LiHe₄¹⁰⁺ as a square pyramid: a lower bound from the local energy, built term by term

An electron moves around these fixed nuclei, with positions (x, y, z) in bohr:
  1: charge 3 at (0, 0, 0.152)
  2: charge 2 at (0.283, 0, −0.128)
  3: charge 2 at (0, 0.283, −0.128)
  4: charge 2 at (−0.283, 0, −0.128)
  5: charge 2 at (0, −0.283, −0.128)
E is the ground-state energy. In atomic units, without the constant repulsion between the nuclei, H = −∇²/2 + V, where V is the sum over the nuclei of −(charge)/(distance from the nucleus). Write Δ for ∇².
A variational calculation with many Gaussians gives E ≈ −24.75 (computed). The task is to prove a lower bound without a basis set.

Terms that are alike share a coefficient, and are written as sums:
  Σ is over all the nuclei
  Σ_A is over nucleus 1
  Σ_B is over nuclei 2, 3, 4 and 5
  Σ_K is over the pairs (1, 2), (1, 3), (1, 4) and (1, 5), 0.40 apart
  Σ_L is over the pairs (2, 3), (2, 5), (3, 4) and (4, 5), 0.40 apart
  Σ_M is over the pairs (2, 4) and (3, 5), 0.57 apart
  Σ_T is over the triples (1, 2, 3), (1, 2, 5), (1, 3, 4) and (1, 4, 5)
  Σ_U is over the triples (1, 2, 4) and (1, 3, 5)
Inside a sum, a, b and d are the electron's distances from the first, second and third nucleus. So |∇a| = 1 and Δa = 2/a, and c = ∇a·∇b is the cosine of the angle between the directions to the two nuclei. Also r² = x² + y² + z².

The local energy of φ = exp(−S) is
  W = Hφ/φ = V + ΔS/2 − |∇S|²/2.
For any state ψ, integration by parts gives ⟨ψ|H − W|ψ⟩ = ∫|∇ψ − ψ∇φ/φ|²/2 ≥ 0, so E ≥ inf W (Barta's inequality). Here S must be finite inside the region. It may have cusps, but no kink across a surface, which would add a delta function to W. W is concave in the coefficients of S, so optimizing them is a convex problem with one constraint for each configuration, and only a few constraints are active. Adding a multiple of f to S changes W at the rate Δf/2 − ∇S·∇f. It can raise the best bound by at most its coefficient times the sum of these rates, weighted by the active constraints' Lagrange multipliers. Limits are for ε → 0⁺. Where W diverges, the constraint is that its leading coefficient is not negative, and the rates are those of that coefficient. The rates use the printed coefficients. Multipliers and optimized values are only computed. The multipliers add up to 1, apart from those where W diverges, and negligible ones are left out. “Proved” means that W ≥ the bound was verified for all configurations by interval arithmetic on boxes, with 1/r as a coordinate far away, and with each pole bounded through its coefficient. Proved bounds are rounded down, and the gaps and their percentages come from the bounds and E as printed.

Start with S = α Σ_A(a) + β Σ_B(a), a product of orbitals on all the nuclei. W's poles at the nuclei must not be negative, so α ≥ 3 and β ≥ 2. But far away all the ∇a are parallel, so |∇S|² tends to at least 121, and the best bound is only −121/2. S needs each cusp only near its own nucleus.

Each new term comes from a scan of simple ones, with additive constants sized from the variational calculation. Every candidate in turn is added, with all the coefficients roughly optimized, and one is picked by how close its bound comes to the computed E, with a penalty for a long formula. The other candidates shown are sampled afterwards, favouring those that gain, but leaving out any that beat it or nearly tie. Pairs of the candidates shown are tried too, though some may be skipped. A pair is kept only if it looks clearly better than those tried that include the term picked and have no tiny coefficient. The search also tries dropping a term that it added earlier, or changing any additive constant in it. These tries are reported only when they are adopted.

Round 1. About 160 candidates are tried for a term γf, including these:
  f = ln(Σ(exp(−6a))), for which, with m for the sum, ∇m = Σ((−6 exp(−6a))∇a), Δm = Σ((36 − 12/a) exp(−6a)) and Δf = Δm/m − |∇m|²/m².
  f = Σ_L(ln(0.1 + ab)), Δf = Σ_L(2a/(b(0.1 + ab)) + 2b/(a(0.1 + ab)) + 2c/(0.1 + ab) − a²/(0.1 + ab)² − b²/(0.1 + ab)² − 2abc/(0.1 + ab)²).
  f = x²y²/(0.03 + r²)², Δf = 2x²/(0.03 + r²)² + 2y²/(0.03 + r²)² − 44x²y²/(0.03 + r²)³ + 24r²x²y²/(0.03 + r²)⁴.
  f = Σ_K((a − b)⁴), Δf = Σ_K(8(a − b)³/a − 8(a − b)³/b + 24(1 − c)(a − b)²).
  f = Σ_M(ln(a + b)), Δf = Σ_M(2/(a(a + b)) + 2/(b(a + b)) − 2(1 + c)/(a + b)²).
  f = ln(2 Σ_A(exp(−3a)) + Σ_B(exp(−3a))).
  f = Σ_M(ln(a² + b²)), Δf = Σ_M(12/(a² + b²) − 4a²/(a² + b²)² − 4b²/(a² + b²)² − 8abc/(a² + b²)²).
With all the coefficients optimized again:
  f | best γ | bound
  ln(Σ(exp(−6a))) | −0.32 | −26.0
  Σ_L(ln(0.1 + ab)) | 0.47 | −30.1
  x²y²/(0.03 + r²)² | no gain (meaning under about 1% of what is left to gain)
  Σ_K((a − b)⁴) | −3.3 | −31.2
  Σ_M(ln(a + b)) | 0.34 | −46.4
  ln(2 Σ_A(exp(−3a)) + Σ_B(exp(−3a))) | −1.4 | −25.4
  Σ_M(ln(a² + b²)) | no gain
Keep ln(2 Σ_A(exp(−3a)) + Σ_B(exp(−3a))), so that S = α Σ_A(a) + β Σ_B(a) + γ ln(2 Σ_A(exp(−3a)) + Σ_B(exp(−3a))).
With γ = −1.43, β = 0.3 and α = 0.53, E ≥ −25.42 is proved, which leaves a gap of 0.67 to the computed E.
At the optimum, the active constraints are:
  (1) (0, 0, −0.257), 0.31 from nuclei 2, 3, 4 and 5: multiplier 0.57
  (2) (0, 0, 0.286), 0.13 from nucleus 1: multiplier 0.38
  (3) (0.37, 0, −0.15), 0.090 from nucleus 2: multiplier 0.05

Round 2. About 140 candidates are tried for a term δf, including these:
  f = Σ_K((a − b)³), Δf = Σ_K(−6a²/b + 30a + 6b²/a − 30b − 12ac + 12bc).
  f = √(0.3 + r²), Δf = 3/√(0.3 + r²) − r²/((0.3 + r²)√(0.3 + r²)).
  f = Σ_B(a²/(1 + a)), Δf = Σ_B(6/(1 + a) − 6a/(1 + a)² + 2a²/(1 + a)³).
  f = Σ_M(ln(0.1 + ab)), Δf = Σ_M(2a/(b(0.1 + ab)) + 2b/(a(0.1 + ab)) + 2c/(0.1 + ab) − a²/(0.1 + ab)² − b²/(0.1 + ab)² − 2abc/(0.1 + ab)²).
  f = Σ_T(abd/(a + b + d)³).
  f = Σ_M(1/(a² + b²)), Δf = Σ_M(−12/(a² + b²)² + 8a²/(a² + b²)³ + 8b²/(a² + b²)³ + 16abc/(a² + b²)³).
With all the coefficients optimized again:
  f | rates at (1), (2), (3) | weighted sum | best δ | bound
  Σ_K((a − b)³) | 1.1, 5.8, −3.8 | 2.6 | 0.036 | −25.31
  √(0.3 + r²) | 0.85, −0.30, −1.3 | 0.31 | 1.3 | −25.11
  Σ_B(a²/(1 + a)) | 4.7, −4.5, −2.1 | 0.86 | 0.29 | −25.27
  Σ_M(ln(0.1 + ab)) | 2.8, −18, 8.4 | −4.8 | −0.022 | −25.30
  Σ_T(abd/(a + b + d)³) | −0.66, −0.28, 0.60 | −0.45 | −0.20 | −25.33
  Σ_M(1/(a² + b²)) | −150, 68, 73 | −56 | −0.0014 | −25.35
Keep √(0.3 + r²), so that S = α Σ_A(a) + β Σ_B(a) + γ ln(2 Σ_A(exp(−3a)) + Σ_B(exp(−3a))) + δ√(0.3 + r²).
With δ = 1.3, γ = −1.6, β = 0.114 and α = 0.03, E ≥ −25.12 is proved, which leaves a gap of 0.37.
At the optimum, the active constraints are:
  (1) (0, 0, −0.36), 0.37 from nuclei 2, 3, 4 and 5: multiplier 0.76
  (2) (0, 0, 0.21), 0.058 from nucleus 1: multiplier 0.15
  (3) (0, 0, −0.1), 0.25 from nucleus 1: multiplier 0.09

Round 3. About 130 candidates are tried for a term ηf, including these:
  f = ln(0.3 + r²), Δf = 6/(0.3 + r²) − 4r²/(0.3 + r²)².
  f = Σ_T(abd/(a + b + d)³).
  f = Σ_M(ln(0.1 + ab)).
  f = 1/(0.3 + r²), Δf = 8r²/(0.3 + r²)³ − 6/(0.3 + r²)².
  f = Σ_L((a − b)⁴), Δf = Σ_L(8(a − b)³/a − 8(a − b)³/b + 24(1 − c)(a − b)²).
  f = Σ_L((a − b)²), Δf = Σ_L(12 − 4a/b − 4b/a − 4c).
With all the coefficients optimized again:
  f | rates at (1), (2), (3) | weighted sum | best η | bound
  ln(0.3 + r²) | −2.0, 1.6, 8.4 | −0.52 | −0.036 | −25.10
  Σ_T(abd/(a + b + d)³) | −0.30, 6.0, −2.2 | 0.47 | 0.021 | −25.10
  Σ_M(ln(0.1 + ab)) | −6.4, −14, 12 | −5.9 | −0.038 | −24.93
  1/(0.3 + r²) | 7.9, −2.5, −27 | 3.2 | 0.0041 | −25.10
  Σ_L((a − b)⁴) | 0, 0, 0 | 0 | no gain
  Σ_L((a − b)²) | 4.8, 3.3, 7.9 | 4.9 | 0.042 | −25.04
Keep Σ_M(ln(0.1 + ab)), so that S = α Σ_A(a) + β Σ_B(a) + γ ln(2 Σ_A(exp(−3a)) + Σ_B(exp(−3a))) + δ√(0.3 + r²) + η Σ_M(ln(0.1 + ab)).
With η = −0.04, δ = 1.36, γ = −1.662, β = 0.152 and α = −0.085, E ≥ −24.934 is proved, which leaves a gap of 0.18.
At the optimum, the active constraints are:
  (1) (0.14, 0.14, 0.01), 0.24 from nuclei 1, 2 and 3: multiplier 0.53
  (2) (0, 0, −0.52), 0.48 from nuclei 2, 3, 4 and 5: multiplier 0.28
  (3) (0.376, 0, −0.133), 0.093 from nucleus 2: multiplier 0.15
  (4) (0, 0, 0.2), 0.048 from nucleus 1: multiplier 0.04

Round 4. About 110 candidates are tried for a term ζf, including these:
  f = Σ_L((a − b)⁴).
  f = z/(0.3 + r²)², Δf = 24r²z/(0.3 + r²)⁴ − 20z/(0.3 + r²)³.
  f = Σ_M(1/(a + b)), Δf = Σ_M(−2/(a(a + b)²) − 2/(b(a + b)²) + 4(1 + c)/(a + b)³).
  f = Σ_K(ln(a² + b²)), Δf = Σ_K(12/(a² + b²) − 4a²/(a² + b²)² − 4b²/(a² + b²)² − 8abc/(a² + b²)²).
  f = √(0.03 + r²), Δf = 3/√(0.03 + r²) − r²/((0.03 + r²)√(0.03 + r²)).
  f = Σ_L(1/(a + b)), Δf = Σ_L(−2/(a(a + b)²) − 2/(b(a + b)²) + 4(1 + c)/(a + b)³).
  f = Σ_M(ln(a + b)).
With all the coefficients optimized again:
  f | rates at (1), (2), (3), (4) | weighted sum | best ζ | bound
  Σ_L((a − b)⁴) | 0.19, 0, −2.5, 0 | −0.27 | −0.12 | −24.909
  z/(0.3 + r²)² | −5.8, −2.8, 1.4, −67 | −6.3 | −0.0040 | −24.914
  Σ_M(1/(a + b)) | −4.0, 16, 15, 16 | 5.3 | 0.0039 | −24.916
  Σ_K(ln(a² + b²)) | 56, −53, −52, −4.7 | 6.9 | 0.00082 | −24.927
  √(0.03 + r²) | 2.3, −3.2, −2.5, 0.68 | −0.025 | no gain
  Σ_L(1/(a + b)) | −12, 34, 35, 37 | 9.9 | 0.0023 | −24.911
  Σ_M(ln(a + b)) | 6.0, −12, −7.9, −10 | −1.8 | −0.010 | −24.917
Keep Σ_L((a − b)⁴), so that S = α Σ_A(a) + β Σ_B(a) + γ ln(2 Σ_A(exp(−3a)) + Σ_B(exp(−3a))) + δ√(0.3 + r²) + η Σ_M(ln(0.1 + ab)) + ζ Σ_L((a − b)⁴).
With ζ = −0.1, η = −0.047, δ = 1.33, γ = −1.64, β = 0.17 and α = −0.04, E ≥ −24.916 is proved, which leaves a gap of 0.17.
At the optimum, the active constraints are:
  (1) (0.15, 0.15, 0.01), 0.24 from nuclei 2 and 3: multiplier 0.6
  (2) (0, 0.38, −0.24), 0.15 from nucleus 3: multiplier 0.25
  (3) (0.73, 0, −0.48), 0.57 from nucleus 2: multiplier 0.09
  (4) (0, 0, 0.21), 0.058 from nucleus 1: multiplier 0.04
  (5) (0, 0.36, −0.16), 0.083 from nucleus 3: multiplier 0.02

Round 5. About 110 candidates are tried for a term κf, including these:
  f = Σ_K(ab/(0.1 + a + b)), Δf = Σ_K(2a/(b(0.1 + a + b)) + 2b/(a(0.1 + a + b)) + 2c/(0.1 + a + b) − 2a(2 + c)/(0.1 + a + b)² − 2b(2 + c)/(0.1 + a + b)² + 4ab(1 + c)/(0.1 + a + b)³).
  f = Σ_K((a − b)⁴).
  f = z²/(0.1 + r²), Δf = 2/(0.1 + r²) − 14z²/(0.1 + r²)² + 8r²z²/(0.1 + r²)³.
  f = Σ_M(1/(a + b)).
  f = z²/(0.03 + r²), Δf = 2/(0.03 + r²) − 14z²/(0.03 + r²)² + 8r²z²/(0.03 + r²)³.
With all the coefficients optimized again:
  f | rates at (1), (2), (3), (4), (5) | weighted sum | best κ | bound
  Σ_K(ab/(0.1 + a + b)) | 0.86, −4.8, −10, 29, −1.2 | −0.45 | −0.020 | −24.904
  Σ_K((a − b)⁴) | 0.32, −1.2, −0.14, −11, −2.2 | −0.60 | −0.077 | −24.875
  z²/(0.1 + r²) | 6.8, −1.4, −0.32, −16, 1.3 | 3.1 | 0.0048 | −24.899
  Σ_M(1/(a + b)) | −1.7, 17, 8.4, 16, 13 | 4.9 | 0.0098 | −24.878
  z²/(0.03 + r²) | 13, −0.75, −0.0098, −36, 2.5 | 6.2 | 0.0038 | −24.891
Keep Σ_K((a − b)⁴), so that S = α Σ_A(a) + β Σ_B(a) + γ ln(2 Σ_A(exp(−3a)) + Σ_B(exp(−3a))) + δ√(0.3 + r²) + η Σ_M(ln(0.1 + ab)) + ζ Σ_L((a − b)⁴) + κ Σ_K((a − b)⁴).
With κ = −0.08, ζ = −0.12, η = −0.039, δ = 1.4, γ = −1.596, β = 0.174 and α = −0.032, E ≥ −24.879 is proved, which leaves a gap of 0.13.
At the optimum, the active constraints with the largest multipliers are:
  (1) (0.11, 0.11, 0.02), 0.20 from nucleus 1: multiplier 0.371
  (2) (0, 0.44, −0.28), 0.22 from nucleus 3: multiplier 0.3
  (3) (0, 0.356, −0.046), 0.11 from nucleus 3: multiplier 0.17
  (4) (0.24, 0, 0.02), 0.15 from nucleus 2: multiplier 0.12

Round 6. About 100 candidates are tried for a term νf, including these:
  f = Σ_K(a/(0.3 + b)), Δf = Σ_K(2/(a(0.3 + b)) − 2a/(b(0.3 + b)²) − 2c/(0.3 + b)² + 2a/(0.3 + b)³).
  f = z²/(0.1 + r²).
  f = z²/(0.03 + r²).
  f = z/(0.3 + r²)².
With all the coefficients optimized again:
  f | best ν | bound
  Σ_K(a/(0.3 + b)) | 0.022 | −24.827
  z²/(0.1 + r²) | 0.0037 | −24.863
  z²/(0.03 + r²) | 0.0027 | −24.857
  z/(0.3 + r²)² | −0.0061 | −24.849
Keep Σ_K(a/(0.3 + b)), so that S = α Σ_A(a) + β Σ_B(a) + γ ln(2 Σ_A(exp(−3a)) + Σ_B(exp(−3a))) + δ√(0.3 + r²) + η Σ_M(ln(0.1 + ab)) + ζ Σ_L((a − b)⁴) + κ Σ_K((a − b)⁴) + ν Σ_K(a/(0.3 + b)).
With ν = 0.022, κ = −0.1, ζ = −0.12, η = −0.0357, δ = 1.6, γ = −1.654, β = 0.14 and α = −0.27, E ≥ −24.831 is proved, which leaves a gap of 0.081.
At the optimum, the active constraints are:
  (1) (0.175, 0, −0.343), 0.24 from nucleus 2: multiplier 0.37
  (2) (0.16, 0.16, 0), 0.24 from nuclei 2 and 3: multiplier 0.3
  (3) (0.072, 0.072, 0.154), 0.10 from nucleus 1: multiplier 0.17
  (4) (0, 0.33, −0.01), 0.13 from nucleus 3: multiplier 0.09
  (5) (0, 0.88, −0.06), 0.60 from nucleus 3: multiplier 0.07
  (6) (ε, 0.283, −0.128), on nucleus 3: εW → β − 1.25γ + 5.66η − 0.513ζ − 0.252κ − 4.42ν − 2 (to three digits), multiplier 0.34

Round 7. About 90 candidates are tried for a term τf, including these:
  f = Σ_U(ln(a² + b² + d²)).
  f = Σ_M((a − b)²), Δf = Σ_M(12 − 4a/b − 4b/a − 4c).
  f = z/√(0.3 + r²), Δf = 3r²z/((0.3 + r²)²√(0.3 + r²)) − 5z/((0.3 + r²)√(0.3 + r²)).
  f = Σ_M(1/(a + b)).
  f = z²/(0.3 + r²)², Δf = 2/(0.3 + r²)² − 28z²/(0.3 + r²)³ + 24r²z²/(0.3 + r²)⁴.
With all the coefficients optimized again:
  f | rates at (1), (2), (3), (4), (5), (6) | weighted sum | best τ | bound
  Σ_U(ln(a² + b² + d²)) | −16, 10, 12, −12, −24, 0 | −3.6 | −0.0038 | −24.816
  Σ_M((a − b)²) | 2.9, −0.091, 2.5, −5.4, −0.57, −1.1 | 0.57 | 0.010 | −24.823
  z/√(0.3 + r²) | 6.8, −0.82, −5.2, −2.1, −0.19, 0 | 1.2 | 0.029 | −24.811
  Σ_M(1/(a + b)) | 11, −0.50, 6.0, 9.8, 7.4, −3.1 | 5.3 | 0.0063 | −24.802
  z²/(0.3 + r²)² | −14, 8.1, −3.6, 6.1, 0.91, 0 | −2.7 | −0.0030 | −24.822
Keep Σ_M(1/(a + b)), so that S = α Σ_A(a) + β Σ_B(a) + γ ln(2 Σ_A(exp(−3a)) + Σ_B(exp(−3a))) + δ√(0.3 + r²) + η Σ_M(ln(0.1 + ab)) + ζ Σ_L((a − b)⁴) + κ Σ_K((a − b)⁴) + ν Σ_K(a/(0.3 + b)) + τ Σ_M(1/(a + b)).
With τ = 0.006, ν = 0.021, κ = −0.115, ζ = −0.11, η = −0.031, δ = 1.527, γ = −1.631, β = 0.156 and α = −0.221, E ≥ −24.804 is proved, which leaves a gap of 0.054.

In all, S = −0.221 Σ_A(a) + 0.156 Σ_B(a) − 1.631 ln(2 Σ_A(exp(−3a)) + Σ_B(exp(−3a))) + 1.527√(0.3 + r²) − 0.031 Σ_M(ln(0.1 + ab)) − 0.11 Σ_L((a − b)⁴) − 0.115 Σ_K((a − b)⁴) + 0.021 Σ_K(a/(0.3 + b)) + 0.006 Σ_M(1/(a + b))
gives E ≥ −24.804. The gap is 0.22% of the binding energy, −E.